Boundary terms in a cluster bound for the Emery model on the CuO₃ chain

Spin-½ holes move on an infinite one-dimensional lattice with sites A, B, C and D in each cell. A is copper, and the rest oxygen. Each cell's bonds, with the far end's cell offset in brackets, are of three types:
  α (Cu–O): A–B, B–A(1), with t = 1, V = 1
  β (Cu–O): A–C, A–D, with t = 1, V = 1
  γ (O–O): B–C, B–D, B–C(1), B–D(1), with t = 0.5, V = 0
Coordination numbers are 4 for A, 6 for B, and 3 for C and D.

  H = Σ_bonds [−t T_ij + V n_i n_j] + Σ_sites [U d_i + ε n_i],

with T_ij = Σ_σ (c†_iσ c_jσ + h.c.), n_i = n_i↑ + n_i↓ and d_i = n_i↑ n_i↓. Here U = 6, ε = 0 on A; U = 0, ε = 2 on B, C and D. There are n = 3/16 holes per site, or 3/4 per cell, and e is the ground-state energy per site.

Take the cluster A0 B0 A1 B1 C1 D1, with sites numbered 1 to 6 in that order. Sites are named by position, so B1 is site B of cell 1. Which equalities between the means of equivalent operators raise its lower bound on e most, starting from equal weights?

Bounds are rounded outwards (lower ones down, upper ones up). Gaps and percentages come from the printed numbers.

Averaging a ground state over the lattice's symmetries keeps its energy and gives equivalent terms equal means. The equivalent sites are C ~ D. So if a cluster operator h has the same total coefficient, for each type of term, as one cell of H − μ Σ n_i, then 4e − 0.75μ = ⟨h⟩, which is at least the lowest level λ of h over all sectors of particle number and Sᶻ. Each bound has its own best μ, and a cluster's means refer to a mixture of the lowest states of h with the right density. The cluster has the bonds α 12 23 34, β 35 36, γ 25 26 45 46. Equal weights give
  h = −(2/3)(T_12 + T_23 + T_34) − (T_35 + T_36) − 0.5(T_25 + T_26 + T_45 + T_46) + 3(d_1 + d_3) + (2/3)(n_1 n_2 + n_2 n_3 + n_3 n_4) + (n_3 n_5 + n_3 n_6) + (n_2 + n_4) + 2(n_5 + n_6) − μ[0.5(n_1 + n_2 + n_3 + n_4) + (n_5 + n_6)],
and e ≥ −0.4138 at μ ≈ −1.11. The largest sector has 400 states. Some of the means that should agree are (uncertified)
  d_1 0.0005, d_3 0.018;
  n_2 0.231, n_4 0.143;
  T_12 0.336, T_23 0.698, T_34 0.571;
  n_1 n_2 0.013, n_2 n_3 0.051, n_3 n_4 0.020;
  T_25 0.296, T_45 0.237;
  n_1 0.143, n_3 0.591.

Upper bounds come from trial states. Uncorrelated sites, filled at random so as to minimize just the on-site terms, have energy 0. A Hartree–Fock state in a tripled cell (local spins up to 0.21, hardly any net spin, densities that differ by up to 0.07 on equivalent sites) gives e ≤ −0.3156. Matrix-product states of bond dimension 16, 40 and 100 give e ≤ −0.3357, −0.3369 and −0.3370. A gap is the distance from a lower bound to −0.3370, relative to the energy 0.3370 gained over the uncorrelated sites.

If operators F and G are equivalent in the lattice, a multiple of F − G may be added to h, and the best one forces ⟨F⟩ = ⟨G⟩. Below, operators are averaged over the permutations generated by (5 6). We write X_ij = Σ_σ (c†_iσ c_jσ + h.c.) n_i,−σ, Y_ij = Σ_σ (c†_iσ c_jσ + h.c.)(n_i,−σ − n_j,−σ)² and R_kij = c†_k↑ c†_k↓ (c_i↓ c_j↑ + c_j↓ c_i↑) + h.c. For the five types of operator whose means disagree most, among simple ones on up to three orbitals, imposing just the most violated relation gives
  n_3 − n_1, with mean 0.448: e ≥ −0.3785;
  T_23 − T_12, with mean 0.362: e ≥ −0.3845;
  Y_23 − Y_12, with mean 0.117: e ≥ −0.4060;
  n_2 − n_4, with mean 0.088: e ≥ −0.4111;
  X_31 − X_13, with mean 0.084: e ≥ −0.4078.
Each step below makes such trials and keeps the best, reoptimizing all coefficients. An arrow is a translation, and ~ another symmetry.
step | F | G | their sites | ⟨F⟩, ⟨G⟩ before | both after | lower bound | its rise as a share of the starting gap
1 | n_3 | n_1 | A1 → A0 | 0.591, 0.143 | 0.407 | −0.3785 | 46%
2 | n_2 | n_4 | B0 → B1 | 0.253, 0.121 | 0.183 | −0.3723 | 8.1%
3 | T_34 | T_12 | A1 B1 → A0 B0 | 0.545, 0.504 | 0.533 | −0.3693 | 3.9%
4 | T_12 | T_23 | A0 B0 ~ B0 A1 | 0.533, 0.517 | 0.527 | −0.3688 | 0.7%
5 | R_312 | R_123 | A1 A0 B0 ~ A0 B0 A1 | 0.029, 0.021 | 0.026 | −0.3685 | 0.4%
6 | R_423 | R_234 | B1 B0 A1 ~ B0 A1 B1 | 0.035, 0.032 | 0.032 | −0.3685 | 0%
7 | Y_12 | Y_34 | A0 B0 → A1 B1 | 0.060, 0.056 | 0.058 | −0.3684 | 0.1%

Steps 5, 6 and 7 bring in operators that h did not contain. Rounded to three decimals, the final certificate, at μ = −1.375, adds to h
  0.44(n_3 − n_1) + 1.201(n_2 − n_4) + 0.593(T_34 − T_12) + 0.384(T_12 − T_23) + 0.374(R_312 − R_123) + 0.079(R_423 − R_234) + 0.059(Y_12 − Y_34).
With 0, 1, 2, … holes the lowest levels are about 0.00, −0.442, −0.442, 0.03, 1.20, 3.47, 6.69, 10.71, 14.53, 19.58, 25.03, 33.73, 45.00. The proved minimum gives e ≥ [−0.4425 − 1.375 × 0.75]/4 ≥ −0.3685. A separate certificate, not shown, has less rounded coefficients, and its own minimum over all particle numbers gives −0.3684.

Optimizing the weights of H's terms imposes 8 relations and gives −0.3683. Whole families, with S_i the spin at i, P_ij = c†_i↑ c†_i↓ c_j↓ c_j↑ + h.c. and S_ij = ½ c†_i σ c_j + h.c. (σ being the Pauli matrices), add next to nothing to that. The trials were of d_i, n_i n_j, S_i·S_j, P_ij, X_ij, Y_ij, n_i d_j, d_i d_j, n_k T_ij, S_k·S_ij, R_kij, d_k T_ij, n_k n_i n_j, n_k S_i·S_j and d_k S_i·S_j, alone and in combination.

The gap 0.0313 of the best bound splits among the terms of H by the difference of their uncertified means:
term | coefficient per site | mean in the bound | in the best trial state | part of the gap
n_i on B | 0.5 | 0.1896 | 0.1754 | −0.007
n_i on C and D | 1 | 0.0805 | 0.0772 | −0.003
T_ij on α bonds | −0.5 | 0.5262 | 0.4796 | 0.023
n_i n_j on α bonds | 0.5 | 0.0211 | 0.0278 | 0.003
T_ij on γ bonds | −0.5 | 0.2423 | 0.2122 | 0.015
Three smaller terms, not listed, make up −0.00008.

Result: −0.3683 ≤ e ≤ −0.3370, a gap of 9.3%. The lower bound comes from optimizing the weights of H's terms, by a separate certificate that is not shown. The best mean-field energy found, −0.3156, is too high by 0.0214 to 0.0527.